Is there a gap in a four-state chain with the moves 01 ↔ 10, 03 ↔ 30 and 11 ↔ 20?

Each site of an infinite chain has the states |0⟩, |1⟩, |2⟩, |3⟩, and H = Σhᵢ, where hᵢ acts on 2 consecutive sites as P₁ + 3P₂ + 2P₃ + P₄, with orthogonal projectors on
P₁: 3|01⟩ − 2|10⟩
P₂: |03⟩ − 2|30⟩
P₃: |11⟩ − 2|20⟩
P₄: |22⟩
Bound Δ, the infimum of the positive spectrum over all finite defects and domain walls between zero-energy states.

All bounds are rounded outwards (lower ones down, upper ones up). The percentage after “at least” comes from the printed bounds, and is rounded down.

The moves conserve the counts N(1) + 2N(2) and N(3). Up to period 3, the repeating patterns on which no term acts are 0, 3, 12, 13, 23, 123, 132, 133 and 233.

Upper bounds. H maps a finite defect in such patterns only to other shapes and positions of it, and any positive level among these is at least Δ (z is the Bloch phase per step, tried at ±1). A search of hundreds of defects for low levels gave these examples:
- …333 112 333… and …333 202 333… form a closed class, which stays in place. On it 5H = [[2,−4], [−4,8]]. Here there is 1 zero mode, and the next level is 2.
- …000 3 000… only hops, in steps of 1. On it 5H = 15 − 6z − 6z⁻¹. At z = 1 this is 3/5.
- …000 1 000… only hops, in steps of 1. On it 13H = 13 − 6z − 6z⁻¹. At z = 1 this is 1/13.
- …333 1 1313… reaches more than 1000 shapes. Keeping 3, 10, 40, 200, 1000 of them, always adding the narrowest neighbour (widths up to 3, 10, 40, 200, 1000), and minimizing ⟨H²⟩/⟨H⟩, which ignores zero modes, gives Δ ≤ 0.247, 0.0484, 0.0146, 0.0118, 0.0116.

On 3 sites, h₁+h₂ splits the strings on which it acts into connected classes. Those with the lowest nonzero levels are:
001 010 100: [[9,−6,0], [−6,13,−6], [0,−6,4]]/13, eigenvalues 0, 7/13, 19/13
011 020 101 110 200: [[71,−52,−30,0,0], [−52,104,0,0,0], [−30,0,65,−30,0], [0,0,−30,46,−52], [0,0,0,−52,104]]/65, characteristic polynomial x(4225x⁴ − 25350x³ + 52335x² − 42030x + 10064), eigenvalues 0, 0.410, 1.22, 2.10, 2.27
012 102: [[9,−6], [−6,4]]/13, eigenvalues 0, 1
013 103 130: [[45,−30,0], [−30,59,−78], [0,−78,156]]/65, characteristic polynomial x(65x² − 260x + 183), eigenvalues 0, 0.912, 3.09
022 (and 4 more with this spectrum): 1
031 301 310: [[39,−78,0], [−78,201,−30], [0,−30,20]]/65, characteristic polynomial x(65x² − 260x + 87), eigenvalues 0, 0.369, 3.63
111 120 201 210: [[52,−52,−52,0], [−52,104,0,0], [−52,0,149,−30], [0,0,−30,20]]/65, characteristic polynomial x(325x³ − 1625x² + 2188x − 528), eigenvalues 0, 0.307, 1.88, 2.81
113 203 230: [[2,−4,0], [−4,11,−6], [0,−6,12]]/5, eigenvalues 0, 7/5, 18/5
211 220: [[2,−4], [−4,13]]/5, characteristic polynomial 5x² − 15x + 2, eigenvalues (15 − √185)/10, (15 + √185)/10

Lower bounds. Let εₘ be the least nonzero level of m consecutive terms with open ends. Terms more than 1 apart commute, so their products are ≥ 0, and ‖h‖ ≤ 3. Squaring the block and adding its translates, as Knabe did, then gives Δ ≥ (mεₘ − 3)/(m − 1), which no length below makes positive. A semidefinite program also looks for a γ for which H² − γH splits into positive m-term pieces and positive distant products, so Δ ≥ γ.
m | largest matrix | εₘ ≥ | in the class of | unknowns in the program | γ | seconds
2 | 5 | 0.1398 | 211 | 4 | fails (≈ −0.44) | 0.04
3 | 12 | 0.0233 | 1111 | 47 | fails (≈ −0.18) | 0.1
4 | 30 | 0.0179 | 01111 | 434 | fails (≈ −0.069) | 0.6
5 | 76 | 0.0158 | 001111 | 3672 | fails (≈ −0.038) | 21

So Δ ≤ 0.0116, and none of these lower bounds is positive. The level ε₅ exceeds Δ by at least 36%.